Building a superpotential for the Morse potential, one function at a time

In the continuum in three dimensions, H = −∇² + V(r) (ħ = 1, mass ½), with V(r) = 80(5e^(−2r) − 2e^(−r)). Bound the lowest level E with ℓ = 3 and with ℓ = 6 by factorizing H. Errors are relative to the binding energy.

Bounds are rounded outwards (lower ones down, upper ones up). Errors come from the printed numbers, unless stated otherwise.

For ℓ = 3 and any φ(r), let A = d/dr − 4/r + φ. On reduced radial functions H = A†A + L, where L = V + φ′ + 8φ/r − φ², so E ≥ inf L (Barta), as A†A ≥ 0. If the solution of Au = 0 has a finite norm and energy, it gives the upper bound ⟨L⟩. Maximizing inf L is a convex problem. Of 27 candidate terms, each step adds the one that does best and can be rounded and proved in interval arithmetic, with near ties going to the shorter formula. A few of the others, picked by rank, are compared with it, using unrounded and uncertified optima. The tables give each step's bounds, L at a few radii, and the time to round and prove the lower bound. Errors are measured from the middle of the node count's interval.

1. Alone, r/(25 + r²) leaves an error of 14%. Using r e^(−0.04r²) instead would make it about the same, and using r e^(−0.2r) instead would make it 1.1 times as large. With φ = 35r/(25 + r²), L = 315/(25 + r²) − 160e^(−r) − 1295r²/(25 + r²)² + 400e^(−2r) ≥ −9.69, tightest at r ≈ 1.9. Here u = r⁴ (25 + r²)^(−35/2).
2. Adding r e^(−r²) removes 75% of the error. That gain would be 82% as large with r e^(−2r), under 1% with 1/(5 + r) and under 1% with 1/r. With φ = 34r/(25 + r²) − 5.6r e^(−r²), L = 306/(25 + r²) − 160e^(−r) − 1224r²/(25 + r²)² + 400e^(−2r) − 50.4e^(−r²) + 11.2r²e^(−r²) + 380.8r²e^(−r²)/(25 + r²) − 31.36r²e^(−2r²) ≥ −8.79, tightest at r ≈ 2.0. Here u = r⁴ (25 + r²)⁻¹⁷ exp(−2.8e^(−r²)).
3. Adding r e^(−2r) removes 51% of the error. That gain would be 91% as large with r/√(4 + r²), under 1% with 1/√r and under 1% with a constant. With φ = 36.5r/(25 + r²) − 3.4r e^(−r²) − 6.7r e^(−2r), L = 328.5/(25 + r²) − 160e^(−r) − 1405.25r²/(25 + r²)² + 339.7e^(−2r) + 13.4r e^(−2r) + 489.1r²e^(−2r)/(25 + r²) − 44.89r²e^(−4r) − 30.6e^(−r²) + 6.8r²e^(−r²) + 248.2r²e^(−r²)/(25 + r²) − 45.56r²e^(−r(2 + r)) − 11.56r²e^(−2r²) ≥ −8.64, tightest at r ≈ 2.0 and 5.7.
4. Adding r/(1 + r²) removes 98% of the error. That gain would be 99% as large with r e^(−r). With φ = 32r/(25 + r²) + 0.56r e^(−r²) − 25.5r e^(−2r) + 2.2215r/(1 + r²), φ′ = −32(5 + r)(r − 5)/(25 + r²)² + 0.56(1 − 2r²)e^(−r²) + 51(r − 0.5)e^(−2r) − 2.2215(1 + r)(r − 1)/(1 + r²)² and L ≥ −8.5003, tightest at r ≈ 1.5 and 2.3.
5. Adding r e^(−r) removes 91% of the error. That gain would be 89% as large with r/√(0.25 + r²). With φ = 19.4r/(25 + r²) + 0.11r e^(−r²) − 28.445r e^(−2r) + 9.6274r/(1 + r²) − 7.27584r e^(−r), φ′ = −19.4(5 + r)(r − 5)/(25 + r²)² + 0.11(1 − 2r²)e^(−r²) + 28.445(2r − 1)e^(−2r) − 9.6274(1 + r)(r − 1)/(1 + r²)² + 7.27584(r − 1)e^(−r) and L ≥ −8.4977, tightest at r ≈ 1.2 and 2.1.

A validated node count gives −8.49745238 < E < −8.49745237.
step | lower | error | upper | error | L(1) | L(1.6) | L(2) | L(2.5) | L(3) | time
1 | −9.69 | 14% | −7.79 | 8.3% | 5.47 | −8.93 | −9.62 | −8.65 | −7.79 | 20 ms
2 | −8.79 | 3.4% | −8.479 | 0.22% | −8.04 | −8.45 | −8.78 | −8.30 | −7.49 | 40 ms
3 | −8.64 | 1.7% | −8.4928 | 0.055% | −7.87 | −8.52 | −8.63 | −8.34 | −7.97 | 80 ms
4 | −8.5003 | 0.034% | −8.4974440 | 0.000099% | −8.390 | −8.5000 | −8.4987 | −8.4990 | −8.4866 | 0.1 s
5 | −8.4977 | 0.0029% | −8.49745148 | 0.000011% | −8.49342 | −8.49768 | −8.49769 | −8.49768 | −8.49629 | 0.2 s

Refitting without one term multiplies the final unrounded error by 82 (r/(25 + r²)), 2.7 (r e^(−r²)), 730 (r e^(−2r)), 17 (r/(1 + r²)) and 12 (r e^(−r)). At step 4 the dual optimum (uncertified), the lowest-energy distribution that these terms can't rule out, puts probabilities 0.373, 0.623 and 0.004 at r ≈ 1.52, 2.31 and 4.27. Its ⟨r⟩ ≈ 2.02 and ⟨V⟩ ≈ −13.4 compare with the true 2.03 and −13.4.

For ℓ = 6, L = V + φ′ + 14φ/r − φ².

1. Alone, r e^(−0.04r²) leaves an error of 11%. Using r/(4 + r²) instead would make it 5.4 times as large, and using r e^(−0.2r) instead would make it 5.4 times as large. With φ = 1.52r e^(−0.04r²), L = 22.8e^(−0.04r²) − 0.1216r²e^(−0.04r²) − 2.3104r²e^(−0.08r²) − 160e^(−r) + 400e^(−2r) ≥ −2.11, tightest at r ≈ 2.2.
2. Adding r e^(−0.2r) removes 20% of the error. That gain would be 73% as large with r/√(4 + r²). With φ = 2.2r e^(−0.04r²) − 0.86r e^(−0.2r), L = −12.9e^(−0.2r) + 0.172r e^(−0.2r) + 33e^(−0.04r²) − 0.176r²e^(−0.04r²) − 0.7396r²e^(−0.4r) + 3.784r²e^(−0.04r(5 + r)) − 4.84r²e^(−0.08r²) − 160e^(−r) + 400e^(−2r) ≥ −2.07, tightest at r ≈ 2.3 and 3.5.
3. Adding r e^(−2r) removes 24% of the error. That gain would be 43% as large with r/(0.25 + r²). With φ = 2.2r e^(−0.04r²) − 0.86r e^(−0.2r) − 3r e^(−2r), φ′ = (2.2 − 0.176r²)e^(−0.04r²) + 0.172(r − 5)e^(−0.2r) + (6r − 3)e^(−2r) and L ≥ −2.03, tightest at r ≈ 2.1 and 3.6.

A validated node count gives −1.907 < E < −1.906.
step | lower | error | upper | error | L(1) | L(2) | L(2.5) | L(3.1) | L(4) | time
1 | −2.11 | 11% | u ∉ L² | – | 14.93 | −2.02 | −2.03 | −1.96 | −2.08 | 20 ms
2 | −2.07 | 8.6% | u ∉ L² | – | 14.40 | −1.96 | −2.03 | −2.03 | −1.94 | 40 ms
3 | −2.03 | 6.5% | u ∉ L² | – | 10.10 | −2.01 | −1.94 | −1.96 | −1.93 | 80 ms

At step 3 the dual optimum (uncertified), the lowest-energy distribution that these terms can't rule out, puts probabilities 0.589, 0.402 and 0.009 at r ≈ 2.06, 3.54 and 10.7. Its ⟨r⟩ ≈ 2.73 and ⟨V⟩ ≈ −9.91 compare with the true 2.59 and −10.0.